Relaxation rate of a facilitated spin chain with a softened constraint

In equilibrium the sites of an infinite chain independently hold 0 or 1, with probabilities 2/3 and 1/3. Site i is redrawn at rate 1 if at least one of the sets {i + 2} and {i + 1, i + 3} holds only 1's, and at rate 1/10 otherwise. Bound the generator's gap Δ.

All bounds are rounded outwards (lower ones down, upper ones up). The percentage width comes from the printed bounds, as does the percentage after “at least”, which is rounded down.

Minus the generator is H = Σhᵢ, where hᵢ = g(1 − average over site i), and the rate g depends on the context, which is written with a dot for that site. Comparison with independent sites gives Δ ≥ 1/10.

On 2 free sites (in parentheses) between fixed ones, the nonzero blocks of H are
(00,01,10,11)000 (and 1 more with this spectrum): [[2,−1,−1,0], [−2,3,0,−1], [−2,0,3,−1], [0,−2,−2,4]]/30, eigenvalues 0, 1/10 (×2), 1/5
(00,01,10,11)010 (and 1 more with this spectrum): [[11,−10,−1,0], [−20,30,0,−10], [−2,0,12,−10], [0,−20,−20,40]]/30, characteristic polynomial x(x − 1)(10x² − 21x + 5), eigenvalues 0, (21 − √241)/20, 1, (21 + √241)/20
(00,01,10,11)100: [[11,−1,−10,0], [−2,12,0,−10], [−20,0,21,−1], [0,−20,−2,22]]/30, eigenvalues 0, 1/10, 1, 11/10
(00,01,10,11)101 (and 2 more with this spectrum): [[2,−1,−1,0], [−2,3,0,−1], [−2,0,3,−1], [0,−2,−2,4]]/3, eigenvalues 0, 1 (×2), 2

On 3 free sites, the slowest blocks of H are
(000,001,010,011,100,101,110,111)000 (and 1 more with this spectrum): [[3,−1,−1,0,−1,0,0,0], [−2,13,0,−1,0,−10,0,0], [−2,0,4,−1,0,0,−1,0], [0,−2,−2,14,0,0,0,−10], [−2,0,0,0,4,−1,−1,0], [0,−20,0,0,−2,23,0,−1], [0,0,−2,0,−2,0,5,−1], [0,0,0,−20,0,−2,−2,24]]/30, characteristic polynomial x(10x − 1)²(5x − 1)(50x² − 60x + 7)(100x² − 140x + 27), eigenvalues 0, 1/10 (×2), (6 − √22)/10, 1/5, (7 − √22)/10, …
(000,001,010,011,100,101,110,111)100: [[12,−1,−10,0,−1,0,0,0], [−2,22,0,−10,0,−10,0,0], [−20,0,31,−1,0,0,−10,0], [0,−20,−2,32,0,0,0,−10], [−2,0,0,0,13,−1,−10,0], [0,−20,0,0,−2,32,0,−10], [0,0,−20,0,−20,0,41,−1], [0,0,0,−20,0,−20,−2,42]]/30, characteristic polynomial x(10x − 1)(x − 1)(10x − 11)(500x⁴ − 2650x³ + 4780x² − 3277x + 625), eigenvalues 0, 1/10, 0.304, 1, 1.07, …

Upper bounds. A test function Σₓe^(ikx)uₓ gives Δ ≤ f/S, its Dirichlet form over its variance, per site. Below, [w] is 1 where the string w occurs and 0 elsewhere. For u = [00000] at k = 0, f sums probability × rate × |change|² over one direction of each move that contributes: 0000(1→0)0000 256/19683 × 1/15 × 25; 0000(1→0)0001 128/19683 × 1/15 × 16; 0000(1→0)001 64/6561 × 1/15 × 9; 0000(1→0)01 32/2187 × 2/3 × 4; 0000(1→0)100 64/6561 × 1/15 × 1; 0000(1→0)101 32/6561 × 2/3 × 1; 0000(1→0)11 16/2187 × 2/3 × 1; 1000(1→0)0000 128/19683 × 1/15 × 16; 1000(1→0)0001 64/19683 × 1/15 × 9; 1000(1→0)001 32/6561 × 1/15 × 4; 1000(1→0)01 16/2187 × 2/3 × 1; 100(1→0)0000 64/6561 × 1/15 × 9; 100(1→0)0001 32/6561 × 1/15 × 4; 100(1→0)001 16/2187 × 1/15 × 1; 10(1→0)0000 32/2187 × 1/15 × 4; 10(1→0)0001 16/2187 × 1/15 × 1; 1(1→0)0000 16/729 × 1/15 × 1. S is the Fourier sum of the covariances at all distances, and both come from unrounded values. The best few distinct bounds from each length of string, with k the best multiple of π/2 or π/3 for each u:
u | mean | covariance at distance 0, 1, … | k | S | f | Δ ≤
[0] | 2/3 | 2/9 | 0 | 2/9 | 14/135 | 7/15
[00] | 4/9 | 20/81, 8/81 | 0 | 4/9 | 28/135 | 7/15
[10] | 2/9 | 14/81, −4/81 | π | 22/81 | 2/15 | 27/55
[000] | 8/27 | 152/729, 80/729, 32/729 | 0 | 376/729 | 124/729 | 31/94
[100] | 4/27 | 92/729, −16/729, −16/729 | π/2 | 124/729 | 208/3645 | 52/155
[0000] | 16/81 | 1040/6561, 608/6561, 320/6561, 128/6561 | 0 | 3152/6561 | 4544/32805 | 284/985
[00000] | 32/243 | 0.114, 0.0704, 0.0412, 0.0217, … | 0 | 0.398 | 0.111 | 0.279
[000000] | 64/729 | 0.0801, 0.0508, 0.0313, 0.0183, … | 0 | 0.308 | 0.0870 | 0.283
Optimizing u on 2, 3, 7, 9 sites (2, 4, 64, 256 parameters, 0.4 s) gives Δ ≤ 0.451, 0.273, 0.221, 0.218.

Lower bounds. Let εₘ be the least nonzero level of m consecutive terms with the worst fixed boundary. Terms more than 3 apart commute, so their products are ≥ 0, and ‖h‖ ≤ 1. Squaring the block and adding its translates, as Knabe did, then gives Δ ≥ (mεₘ − 3²)/(m − 3), which no length below makes positive. More flexibly, a semidefinite program makes Σᵢⱼhᵢhⱼ/(m − |i − j|) − γΣhᵢ/m + Y⊗1 − 1⊗Y ≥ 0 on the block, where Y acts on the excited states of m − 1 terms, within each class of strings that they connect. Over all translates Y cancels and only distant products are missing, so H² ≥ γH and Δ ≥ γ.
m | largest matrix | εₘ ≥ | that boundary | unknowns in Y | γ | seconds
4 | 16 | 1/10 | …000 | 224 | 0.0572 | 0.08
5 | 32 | 1/10 | …000 | 960 | 0.180 | 0.4
6 | 64 | 1/10 | …000 | 3968 | 0.204 | 11
7 | 128 | 0.099999 | …000 | – | not run | 0.05
8 | 256 | 0.099999 | …000 | – | not run | 0.2

What mattered at m = 5. Each version of that inequality is limited by a worst block state (uncertified), whose products at distance 0, 1, … add up to about the best γ, in units of its energy. With Y = 0 it has ≈0, 63, 3, 13, 21% of its energy on successive terms (averaged over degenerate states), whereas Y forces equal shares.
version | % of its energy in the leading contexts | products by distance | γ
Y = 0 | ·101: 27, ·100: 19, ·000: 14, ·011: 13, the rest: 27 | 0.609, −0.069, −0.002, −0.604, ≈0 | none
no products beyond distance 3 | ·000: 44, ·010: 16, ·101: 11, ·100: 10, the rest: 19 | 0.437, −0.084, −0.186, −0.041 | 0.126
full | ·000: 43, ·010: 16, ·100: 13, ·101: 10, the rest: 18 | 0.429, −0.072, −0.157, −0.044, 0.025 | 0.180

So 0.204 ≤ Δ ≤ 0.218, a width of 6.4% of the upper bound. The level ε₈ ≤ 0.100001, with ≈0, ≈0, ≈0, ≈0, ≈0, ≈0, 40, 60% of its energy on successive terms (averaged over its degenerate states), lies at least 50% below Δ: the ends put it inside the bulk gap.